O(6) quantum rotors on the triangular lattice

Each site of the infinite triangular lattice has a unit vector n with 6 components, whose squared angular momentum L² has levels l(l + 4). A site has 6 neighbours.
H = ½ Σ L_i² − 6 Σ_⟨ij⟩ n_i·n_j.
Bound the ground-state energy per site, e.

Bounds are rounded outwards (lower ones down, upper ones up). Gaps come from the printed bounds.

Write the coupling as −18n·γn, where the matrix γ has 1/6 on bonds. Then −1 ≤ γ ≤ 1, and dropping L² gives e ≥ −18. Next give each bond the share |γ_ij| of its ends' kinetic energy. Its ground state is rotation invariant, and there it is |γ_ij| times the pendulum L² − 36 cos θ, with cos θ = n_i·n_j, which is tridiagonal on the zonal harmonics C_l, since cos θ C_l = ((l + 4)C_(l+1) + l C_(l−1))/(2l + 4). Its off-diagonal entries are negative, so putting any positive numbers in place of the C_l bounds it by the least ratio of a row's value to its C_l. Successive ratios C_l/C_(l−1) = 0.522, 0.41, 0.326, 0.264, 0.221, 0.24, 1, 1, … give at least −18.8. The shares add up to ½ per site, so e ≥ −9.400.

Completing a square gives L_i² ≥ div F_i − F_i² for any tangent field F_i. For a matrix B = b(γ), let F_i be the part of (Bn)_i tangent to the sphere, and s = n_i·(Bn)_i. Then L_i² ≥ 5(B_ii − s) + s² − (Bn)_i², and s² − 5s ≥ −25/4. What is left of H is a quadratic form in unit vectors, which its extreme eigenvalue bounds, so
e ≥ (5/2) tr b − 25/8 − ½ max(b² + 36γ),
with the trace taken per site and the maximum over −1 ≤ γ ≤ 1. Closed walks give tr γ² = 6/6² = 1/6, tr γ³ = 12/6³ = 1/18, tr γ⁴ = 90/6⁴, tr γ⁵ = 360/6⁵ and tr γ⁶ = 2040/6⁶, while tr γ = 0.
b = 5.04 − 3.57γ has tr b = 5.04 and b² + 36γ = 25.4016 + 0.0144γ + 12.7449γ² ≤ 38.161, so e ≥ −9.606.
b = 5.98 − 3.45γ − 2.02γ² has tr b ≈ 5.64333 and b² + 36γ = 35.7604 − 5.262γ − 12.2567γ² + 13.938γ³ + 4.0804γ⁴ ≤ 36.261, so e ≥ −7.148.
b = 6.01 − 3.1γ − 1.56γ² − 0.94γ³ has tr b ≈ 5.69778 and b² + 36γ = 36.1201 − 1.262γ − 9.1412γ² − 1.6268γ³ + 8.2616γ⁴ + 2.9328γ⁵ + 0.8836γ⁶ ≤ 36.169, so e ≥ −6.966.
The spherical model's b = √(36 − 36γ) has tr b ≥ 5.8063 by Gauss quadrature, so e ≥ −6.610, which is the spin-wave energy less 25/8.

From above, independent rotors with |ψ|² = exp(κ cos θ) have ⟨cos θ⟩ = m(κ) = I₃(κ)/I₂(κ) and energy (5/8)κm − 18m². At κ = 9.5, m = 0.7599 and e ≤ −5.882. If |ψ|² is the distribution of the directions of correlated Gaussian vectors, the bound is only −5.242.

The table collects the lower bounds, by the degree of b. Gaps to −5.882 are relative to the best trial state's |e|, 5.882.
method | e ≥ | gap | seconds
single bonds | −9.400 | 60% | –
degree 1 | −9.606 | 63% | 0.003
degree 2 | −7.148 | 22% | 0.005
degree 3 | −6.966 | 18% | 0.008
degree 5 | −6.714 | 14% | 0.01
degree 8 | −6.637 | 13% | 0.08
square root | −6.610 | 12% | 0.05
So −6.610 ≤ e ≤ −5.882. Second-order perturbation theory gives −(3 × 36)/30 ≈ −3.600, above a trial state. Spin waves give −18 + 5/2 × 5.806 ≈ −3.49, above a trial state.

With N components, the coupling scaled as N(N − 1), and the better lower bound's gap relative to the size of the upper bound:
N | factor | e ≥ (bonds) | e ≥ (square root) | e ≤ | state | gap
2 | 1/15 | −0.687 | −0.576 | −0.484 | product | 19%
3 | 0.2 | −1.966 | −1.504 | −1.306 | product | 15%
5 | 2/3 | −6.32 | −4.52 | −4.00 | product | 13%
9 | 2.4 | −22.26 | −15.22 | −13.63 | product | 12%
16 | 8 | −73.29 | −48.96 | −45.00 | Gaussian | 8.8%
32 | 496/15 | −300.90 | −197.80 | −189.71 | Gaussian | 4.3%